He⁺ in a hard sphere with a field gradient and a magnetic field

In atomic units and without spin, H = ½(p + A)² − 2/r − (2z² − x² − y²), with A = (−y, x, 0), in the continuum ball r < 2, with ψ = 0 at its wall. Enclose E, the lowest level with L_z = 0 and odd parity in z. Levels are counted within that sector.

Bounds are rounded outwards (lower ones and floors down, upper ones up). Gaps come from the printed numbers.

Split off U = −(2z² − x² − y²) + 0.5(x² + y²), which is at least −8 in the ball. The rest, including L_z, separates, and local energies bound its first levels:
level | orbital | at least | with U = −8
1 | 2p | 0.574 | −7.426
2 | 4f | 4.572 | −3.428
3 | 3p | 5.046 | −2.954
4 | 6h | 9.547 | 1.547
5 | 5f | 11.689 | 3.689

Try f = r(2 − r)Y(1, 0), where Y(ℓ, m) are normalized spherical harmonics with Condon–Shortley signs.
  (2z² − x² − y²)Y(1, 0) = r²[(4/5)Y(1, 0) + (6√21/35)Y(3, 0)], and ⟨r²⟩ = 5/3.
  (x² + y²)Y(1, 0) = r²[(2/5)Y(1, 0) − (2√21/35)Y(3, 0)], and ⟨r²⟩ = 5/3.
With ⟨½p²⟩ = 21/8 and ⟨1/r⟩ = 7/8, E ≤ 2.625 − 1.75 − 4/3 + 1/3 ≤ −0.125, and the variance is 4.557. Temple's bound E ≥ ⟨H⟩ − variance/(ρ − ⟨H⟩) needs a floor ρ under level 2 but above ⟨H⟩, and −3.428 is too low.

To raise it, replace U by sU − 8(1 − s), so that every level rises with s. A floor ρ for one level then stays valid at larger s. There, each negative root of (H − ρ)v = μ(H − ρ)²v in a basis gives a floor ρ + 1/μ for one of the levels below (Lehmann). With 56 polynomials, and each s chosen beforehand from their Ritz values:
s | floor used | new floors, from level 1 | seconds, given the matrices
0.25 | 3.689 for level 5 | −5.653, −1.722, −1.029, 3.375 | 0.003
0.75 | 3.375 for level 4 | −2.321, 1.397, 2.986 | 0.003
0.95 | 2.986 for level 3 | −1.078, 2.642 | 0.003
With ρ = 2.642 as the floor for level 2, the single function f gives about −0.1250 − 4.557/2.767, so E ≥ −1.8. Three orthogonal functions, each normalized, do better:
function | row of H | row of H² | coefficient
r(2 − r)Y(1, 0) | −0.125, −1.688, 0 | 4.573, −9.305, −7.098 | 10
r³(2 − r)Y(3, 0) | −1.688, 4.833, 2.924 | −9.305, 56.250, 122.358 | 4
r³(2 − r)(r − 3/2)Y(3, 0) | 0, 2.924, 14.589 | −7.098, 122.358, 477.095 | −1
That mixture has ⟨H⟩ ≈ −79.015/117 ≈ −0.6753, ⟨H²⟩ ≈ 253.091/117 ≈ 2.1632 and variance 1.707, so −1.19 ≤ E ≤ −0.67.

Lehmann's lower bound is Temple's for the best mixture. Here it and Ritz's upper bound use polynomials in r, x, y and z that vanish at the wall, and Δ ≈ 3.73 is the distance to level 2.
degree | functions | Lehmann from 2.642 | Ritz | gap/Δ | seconds, given the matrices
2 | 1 | −1.8 | −0.1 | 0.46 | 0.003
3 | 2 | −0.96 | −0.24 | 0.19 | 0.007
4 | 4 | −0.88 | −0.67 | 0.056 | 0.003
5 | 6 | −0.798 | −0.734 | 0.017 | 0.003
6 | 9 | −0.794 | −0.765 | 0.0078 | 0.004
8 | 16 | −0.7772 | −0.7743 | 7.8e-4 | 0.005
10 | 25 | −0.774810 | −0.774730 | 2.1e-5 | 0.006
12 | 36 | −0.77473744 | −0.77473652 | 2.5e-7 | 0.006
The first floor, −3.428, is below E itself.

The best function has ⟨2z² − x² − y²⟩ ≈ 2.16 (f has 1.33) and ⟨x² + y²⟩ ≈ 0.362 (f has 0.667), and its largest weights are 0.8846 on Y(1, 0), 0.1109 on Y(3, 0), 0.0044 on Y(5, 0), 8.0e-5 on Y(7, 0) and 7.7e-7 on Y(9, 0) (uncertified).

Scaling the applied fields:
factor | steps in s | level 2's floor before | after | lower | upper
0.1 | 1 | 3.772 | 4.152 | 0.46865 | 0.46866
0.3 | 1 | 2.172 | 4.140 | 0.24469 | 0.24470
0.7 | 2 | −1.028 | 3.444 | −0.28260 | −0.28259
1 | 3 | −3.428 | 2.642 | −0.77474 | −0.77473
1.3 | 5 | −5.828 | 2.511 | −1.36612 | −1.36611